Contact forces on a line: energy bounds for AABBC with masses 3 : 1 : 2

Particles on a continuous line, at zero total momentum, have H = Σpᵢ²/2mᵢ − Σgᵢⱼ δ(xᵢ − xⱼ), with ħ = 1, masses m_A = 3, m_B = 1 and m_C = 2, and couplings g_AA = 0, g_AB = 4, g_AC = 1, g_BB = 0 and g_BC = 1. Like particles are bosons. Bound the bottom E of the spectrum of AABBC, and test its stability.

Bounds given as decimals are rounded outwards (lower ones down, upper ones up), and decimal values of ε down. Percentages come from the printed numbers.

Pairs. If the kinetic energy is shared out as Σaᵢⱼpᵢⱼ², with pᵢⱼ conjugate to xᵢ − xⱼ, each attractive pair contributes at least −g²/4a. With μ the reduced mass, the naive a = 1/(8μ) drops the pairs' overall motion, and Hall and Post's a = (mᵢ + mⱼ)/(2μΣm) does not. Their optimized version also mixes spectators' momenta into each pᵢⱼ (particles are numbered alphabetically). Percentages are gaps to the best upper bound, relative to its size.
The attractive pairs AB, AC and BC get a = (1/6, 5/48, 3/16) and E ≥ 4 × (−24) + 2 × (−12/5) + 2 × (−4/3) = −1552/15 (179%), or a = (4/15, 5/24, 9/40) and E ≥ 4 × (−15) + 2 × (−6/5) + 2 × (−10/9) = −2908/45 (74%). With p₁₃ = (p₁ − p₃)/2 + (19/230)p₂ + (53/230)p₄ + (19/115)p₅, p₁₅ = (p₁ − p₅)/2 + (67/326)p₂ + (43/163)(p₃ + p₄) and p₃₅ = (p₃ − p₅)/2 + (8/67)(p₁ + p₂) + (11/134)p₄, the shares can be a = (0.44399, 0.13063, 0.15001), rounded down, and E ≥ −43.20 (17%).

Orderings. Cut space into the orderings of the particles, and split each contact's g into shares y and y′ for the two orderings that meet there. In one ordering, give the particles numbers u that step up by y from left to right. Completing the squares |∂ᵢΨ + 2mᵢuᵢΨ|², with Σmu shifted to 0, absorbs those shares and leaves the energy ε = −2[Σmu² − (Σmu)²/Σm], so E ≥ min ε. One choice is y = g/2. Another is Barta's, 2mᵢuᵢ = −∂ᵢ ln ψ for ψ = exp(−Σκᵢⱼ|xᵢ − xⱼ|) with κ = μg, and then ε is ψ's local energy. Mirror images are counted together.
Here κ = 0 (AA), 3 (AB), 6/5 (AC), 0 (BB) and 2/3 (BC).
ordering | ε for y = g/2 | 2mu from ψ | its ε
AABBC | −124/5 | −36/5, −36/5, 16/3, 16/3, 56/15 | −49.21
AABCB | −31 | −36/5, −36/5, 16/3, 12/5, 20/3 | −55.17
AACBB | −16/5 | −36/5, −36/5, 16/15, 20/3, 20/3 | −62.01
ABABC | −636/5 | −36/5, −2/3, −6/5, 16/3, 56/15 | −26.81
ABACB | −391/5 | −36/5, −2/3, −6/5, 12/5, 20/3 | −32.77
ABBAC | −68 | −36/5, −2/3, −2/3, 24/5, 56/15 | −16.41
ABBCA | −151/5 | −36/5, −2/3, −2/3, 4/3, 36/5 | −18.17
ABCAB | −244/5 | −36/5, −2/3, 0, 6/5, 20/3 | −31.33
ABCBA | −76 | −36/5, −2/3, 0, 2/3, 36/5 | −17.73
ACABB | −23 | −36/5, −4/3, −24/5, 20/3, 20/3 | −57.37
ACBAB | −279/5 | −36/5, −4/3, 2/3, 6/5, 20/3 | −31.77
BAABC | −36 | −20/3, −6/5, −6/5, 16/3, 56/15 | −40.41
BAACB | −11 | −20/3, −6/5, −6/5, 12/5, 20/3 | −46.37
BABAC | −524/5 | −20/3, −6/5, −2/3, 24/5, 56/15 | −30.01
BACAB | −28 | −20/3, −6/5, 0, 6/5, 20/3 | −44.93
BBAAC | −76/5 | −20/3, −20/3, 24/5, 24/5, 56/15 | −55.61
Halving is limited by ABABC, where u = (0, 2, 4, 6, 13/2) and E ≥ −2[345/2 − 33²/10] = −636/5 (243%). Barta's choice is limited by AACBB, and gives E ≥ −62.01 (67%).

Best shares. Maximizing min ε, with y + y′ ≥ g at each contact, is a convex problem, whose solution is rounded here. The last column compares its multipliers with the orderings' probabilities in the best one-term trial state, each rounded so that they add up to 1.
ordering | y | ε | probability
AABBC | 0, 3.24, 0, −1.03 | −37.77 | 0.062 / 0.056
AABCB | 0, 3.16, −1.47, 2.03 | −38.02 | 0.052 / 0.039
AACBB | 0, 1.08, 2.47, 0 | −37.93 | 0.040 / 0.031
ABABC | 1.16, 0.76, 2.34, −1.28 | −37.88 | 0.071 / 0.084
ABACB | 1.01, 0.84, 0.53, 2.28 | −37.60 | 0.059 / 0.059
ABBAC | 1.5, 0, 1.66, −0.03 | −37.87 | 0.057 / 0.079
ABBCA | 1.67, 0, 0.77, 1.03 | −37.81 | 0.030 / 0.040
ABCAB | 1.3, 0.5, 0.47, 2.45 | −37.83 | 0.055 / 0.059
ABCBA | 1.55, 0.23, 0.23, 1.55 | −38.24 | 0.016 / 0.021
ACABB | 0.72, −0.08, 3.14, 0 | −37.84 | 0.055 / 0.043
ACBAB | 0.92, 0.5, 0.86, 2.33 | −37.84 | 0.053 / 0.056
BAABC | 2.84, 0, 2.77, −1.38 | −37.74 | 0.117 / 0.116
BAACB | 2.99, 0, 0.67, 2.38 | −37.89 | 0.091 / 0.082
BABAC | 2.5, 0.64, 1.23, 0.08 | −37.81 | 0.098 / 0.109
BACAB | 2.7, 0.33, 0.33, 2.7 | −38.04 | 0.045 / 0.041
BBAAC | 0, 3.36, 0, 0.28 | −37.89 | 0.099 / 0.085
So E ≥ −38.24, and with six decimals in y, E ≥ −37.85 (2.2%, 0.1 s).

Upper bounds. The state exp(−Σ c × gap between neighbours) is continuous if each rate c depends only on the two groups that the gap separates, and an ordering then has weight Π1/c, as does its mirror image.
Barta's ψ has c = 36/5 (A|ABBC), 20/3 (B|AABC), 56/15 (C|AABB), 72/5 (AA|BBC), 118/15 (AB|ABC), 128/15 (AC|ABB), 40/3 (BB|AAC) and 136/15 (BC|AAB), and the weighted mean of its unrounded ε gives E ≤ −35.38. Rates (8.6, 6.2, 4.4, 14, 9.3, 9.9, 12, 9.3) give −36.70, and a sum of six such terms gives −37.04 (6.8 s).

Result. The same method bounds the fragments, whose energies are the break-up thresholds. For the whole cluster, −37.85 ≤ E ≤ −37.04. The thresholds obey E(AABB) ≥ −31.30, E(AABC) ≥ −18.33, E(ABBC) ≥ −15.70 and E(AAB) + E(BC) ≥ −14.78, and the rest are no lower than the last, so AABBC is stable by at least 5.7.